The Hartree–Fock weight in AlS⁺, from energy moments

AlS⁺ has a bond of 2.01 Å, with z pointing from Al to S. Ĥ is the Coulomb Hamiltonian of 8 electrons (20 more are frozen) in 8 orbitals: 7σ² 8σ² 3π⁴ of Hartree–Fock (RHF) in cc-pVTZ, and the 4 virtual combinations closest to the STO-3G space. Its rounded integrals define a finite-basis problem, not the continuum one. Energies are in mEh, with totals counted from E(RHF) = −639.129 Eh. The Fock levels are 7σ −1123 (85% on S), 8σ −680 (53% on Al), 3π −595 (87% on S), 9σ −268 (65% on Al), 4π −17 (87% on Al) and 10σ 280 (66% on Al). Percentages are uncertified weights of orbitals on atoms and, below, of vectors in excitations i → a of the RHF determinant (only the largest are listed).

ψ is the lowest of 492 ¹A₁ states (in C₂v), with energy E₀. Bound w = |⟨Φ|ψ⟩|², for the RHF determinant Φ, from its Lanczos coefficients a_k (diagonal) and b_k, which encode its energy moments, and a sharp floor under the second level. Bounds are rounded outwards. Widths are taken from the printed bounds; other table entries, intermediate steps and diagnostics use unrounded values.

As exceptions, (V/D)², the share of the variance and the share of the slack come from the printed numbers.

The second ¹A₁ level (63% 8σ → 9σ), rounded down, is β = 135. A verified Cholesky factorization of Ĥ − β plus a rank-one term proves that only ψ lies below it (this step needs the whole matrix, and is not timed below). So w is Φ's whole weight below 135. These are the heaviest excitations in ψ, each with the norm V and mean energy D of its part of ĤΦ, and the first-order weight (V/D)² (all uncertified):
excitation | coupling V | energy D | (V/D)² | weight in ψ
8σ² → 9σ² | 101 | 416 | 0.059 | 0.036
8σ 3π → 9σ 4π | 126 | 782 | 0.026 | 0.024
3π² → 4π² | 92 | 1035 | 0.0079 | 0.0075
3π → 4π | 0 | – | 0 | 0.0060
8σ 3π → 4π 10σ | 68 | 1164 | 0.0034 | 0.0039

Their V² make up 65% of the variance, b₁² = 245.46². With a₁ = 0, Cantelli's inequality gives w ≥ 135²/(135² + 245.46²) ≈ 0.232. Next, a₂ = 1151.49, so the Ritz values are 575.745 ∓ √(575.745² + 245.46²) = −50.14 and 1201.63. As E₀ is below the first, averaging (Ĥ − 1201.63)² in Φ gives w ≤ (245.46² + 1201.63²)/1251.77² ≈ 0.960 (Gauss). For the other side, the pivots of the Lanczos matrix minus β start from d₁ = −135, with d₂ = 1151.49 − 135 + 245.46²/135 = 1462.8. Closing the chain with a* = β + b₂²/d₂ = 135 + 677.88²/1462.8 = 449.1 makes β an eigenvalue, with the levels −125.9, 135 and 1591.6 (Gauss–Radau) and the lowest eigenvector (1, −0.5131, 0.6048). No spectrum with these moments has less weight below β (Chebyshev–Markov–Stieltjes), so w ≥ 1/(1 + 0.5131² + 0.6048²) ≈ 0.613.

Repeating this for 10 steps (1 ms to find a_k and b_k), the lowest levels also enclose E₀ (Lehmann, Ritz). The last column uses the uncertified w = 0.90495:
k | a_k | b_k | d_k | a* | E₀ ≥ | E₀ ≤ | w ≥ | w ≤ | width/(1 − w)
1 | 0 | 245 | −135 | −311 | −446.4 | 0 | 0.232 | 1 | 8.1
2 | 1151 | 678 | 1463 | 449 | −126.0 | −50.1 | 0.613 | 0.960 | 3.7
3 | 2134 | 1315 | 1685 | 1162 | −87.4 | −60.1 | 0.767 | 0.939 | 1.8
4 | 3344 | 1847 | 2182 | 1698 | −76.1 | −63.8 | 0.833 | 0.926 | 0.98
5 | 4344 | 2339 | 2646 | 2203 | −71.8 | −65.5 | 0.864 | 0.919 | 0.58
6 | 5078 | 2588 | 2875 | 2466 | −69.8 | −66.4 | 0.880 | 0.914 | 0.36
7 | 5281 | 2444 | 2815 | 2256 | −68.8 | −66.9 | 0.890 | 0.910 | 0.21
8 | 4603 | 1832 | 2347 | 1566 | −68.13 | −67.31 | 0.8969 | 0.9069 | 0.11
9 | 4089 | 1689 | 2524 | 1266 | −67.77 | −67.44 | 0.9013 | 0.9057 | 0.046
10 | 4010 | 1844 | 2744 | 1374 | −67.61 | −67.48 | 0.9035 | 0.9053 | 0.019

At k = 3, 80% of the slack is in the lower bound, whose spectrum puts 0.20 at 135. The true second level has 0.00010, and the heaviest excited levels have 0.038 at 291 (40% 8σ² → 9σ²), 0.0071 at 476 (39% 8σ 3π → 9σ 4π) and 0.0063 at 850 (41% 8σ² → 4π²), uncertified. Lowering β to 34 or −27 would leave w ≥ 0.493 or 0.093. Knowing E₀ = −67.51 would give Eckart's w ≥ 135/202.51 ≈ 0.666, and Gordon's w ≤ 1/(1 + (67.51/245.46)²) ≈ 0.930, and then [0.854, 0.915] at k = 2, [0.885, 0.910] at k = 3 and [0.895, 0.908] at k = 4.

Varying Al–S, with new orbitals each time:
Al–S | b₁ | a₂ | b₂ | β | w ≥ (Cantelli) | w at k = 2 | w later | heaviest excitation
1.70 Å | 255 | 1348 | 734 | 146 | 0.247 | [0.649, 0.968] | [0.9220, 0.9268] at k = 9 | 2.4% 8σ² → 9σ²
2.01 Å | 245 | 1151 | 678 | 135 | 0.232 | [0.613, 0.960] | [0.9013, 0.9057] at k = 9 | 3.6% 8σ² → 9σ²
2.40 Å | 209 | 936 | 482 | 32 | 0.022 | [0.327, 0.957] | [0.8883, 0.8924] at k = 14 | 2.7% 8σ² → 9σ²
2.70 Å | 195 | 882 | 351 | 2 | 0.0001 | [0.222, 0.958] | [0.8863, 0.8902] at k = 19 | 4.2% 3π² → 9σ²
3.20 Å | 193 | 852 | 274 | 0 | none | [0.296, 0.956] | [0.8777, 0.8821] at k = 15 | 6.7% 3π² → 9σ²

So w falls at each step up to 2.40 Å.